Three proposed lower bounds for Ni⁷⁺

In atomic units and in the continuum, 21 electrons around a fixed charge 28 have H = Σ (pᵢ²/2 − 28/rᵢ) + Σ 1/rᵢⱼ, with 210 pairs. E is the lowest energy.
Test these claims.
(a) The shells hold 2, 8, 11. Drop the repulsion within each shell, and let the lower shells screen the nucleus: E ≥ −2·28²/2 − 8·26²/8 − 11·18²/18.
(b) Bazley's projection gives a pair a repulsion of at least 64/5, from ⟨r₁₂⟩ = 5/64. With 210 pairs added to the bare shells, E ≥ −392·(2 + 8/4 + 11/9) + 210·64/5.
(c) The repulsion is at least the Hartree energy, and so at least its tangent at a cloud with potential 21(1/r − 6.3/(e^(6.3r) − 1)), whose self-energy is below 21²·6.3/7. The screened levels sum to at least −1152.9, so E ≥ −1152.9 − 21²·6.3/7.

Final and intermediate bounds are rounded outwards (lower ones down, upper ones up) unless marked otherwise, with their coefficients rounded in the safe direction. The gap comes from the printed bounds.

1. A trial state. For this bound, take the filling 1s² 2p⁶ 2s² 3d¹⁰ 3s¹, which needn't be the atom's own. Average over determinants and drop exchange. By Newton's theorem each pair repels by at most ⟨1/r⟩ of its later member, so each subshell sees a point charge Z* and can be hydrogenic. Within a nodeless one there is a further factor 1 − C(4n, 2n)/16ⁿ, at most 5/8 for 1s, 0.73 for 2p and 0.78 for 3d. Some combination of hydrogenic 1s, 2s and 3s is orthogonal to the 1s and 2s already chosen, and serves as 3s with energy at most −Z*²/18; likewise for 2s.
1s²: Z* = 28 − 5/16 = 27.6875, energy −2·27.6875²/2 ≤ −766
2p⁶: Z* = 28 − 2 − 2.5·0.73 = 24.175, energy −6·24.175²/8 ≤ −438
2s²: Z* = 28 − 8 − 0.5 = 19.5, energy −2·19.5²/8 ≤ −95
3d¹⁰: Z* = 28 − 10 − 4.5·0.78 = 14.49, energy −10·14.49²/18 ≤ −116
3s¹: Z* = 28 − 20 = 8, energy −8²/18 ≤ −3.5
The sum is −1418.5, and rounding up, E ≤ −1418.

2. A bound that holds. The bare shells give −392·(2 + 8/4 + 11/9) ≥ −2048. Let v = δ/(e^(δr) − 1). Lowering the centrifugal 1/r² to v² + δv makes −28v solvable (Eckart), with levels −(28/n − nδ/2)²/2 for all ℓ < n. Once n²δ ≥ 56 a level counts as 0, which is higher. Their filled sum is at least
S = −(28 − δ/2)² − 4(14 − δ)² − (11/2)(28/3 − 3δ/2)² = −18424/9 + 294δ − 133δ²/8.
A cloud with potential Q(1/r − v) turns p²/2 − 28/r into Q/28 of the screened operator plus 1 − Q/28 of the bare one, and each is filled separately. The kernel (1 − e^(−μr))/r < 1/r is positive definite, and completing its square about a potential u(r)/r with u(0) = 0 gives Σ 1/rᵢⱼ ≥ Σ u(rᵢ)/rᵢ − ½∫(u′² + u″²/μ²)dr − 21μ/2. For u = Q(1 − rv) the integral term is Q²(δ + δ³/(5μ²))(15 − π²)/36, and (15 − π²)/36 < 1/7. The rows show the best Q from a scan of integers, and one other.
Q = 21, μ = 1.3δ: E ≥ (3/4)S − (1/4)·2048 − (441/7 + 441/(35·1.3²) + 21·1.3/2)δ ≥ −2048 + 136.3δ − 12.47δ², at least −1676 for δ = 5.5.
Q = 24, μ = 1.5δ: E ≥ (6/7)S − (1/7)·2048 − (576/7 + 576/(35·1.5²) + 21·1.5/2)δ ≥ −2048 + 146.6δ − 14.25δ², at least −1671 for δ = 5.1.

3. The claims.
(a) comes to −1658, which the bounds here don't decide. The argument fails. A point charge at the nucleus can repel more than the electron that it stands for: 1/r₁₂ ≥ 1/r₂ fails whenever electron 1 is on the far side.
(b) comes to 640 (rounded down), and is false: the trial state lies at least 2058 below it. The projection only counts pairs with both electrons in 1s, and at most one of the 210 is there.
(c) comes to about −1550, which the bounds here don't decide. The argument fails. The Hartree energy counts 21²/2 pairs where there are 210, and knows nothing of exchange or correlation. Step 2 pays for that through μ.

Result: −1671 ≤ E ≤ −1418. The gap is 17.8% of the trial state's total binding, 1418.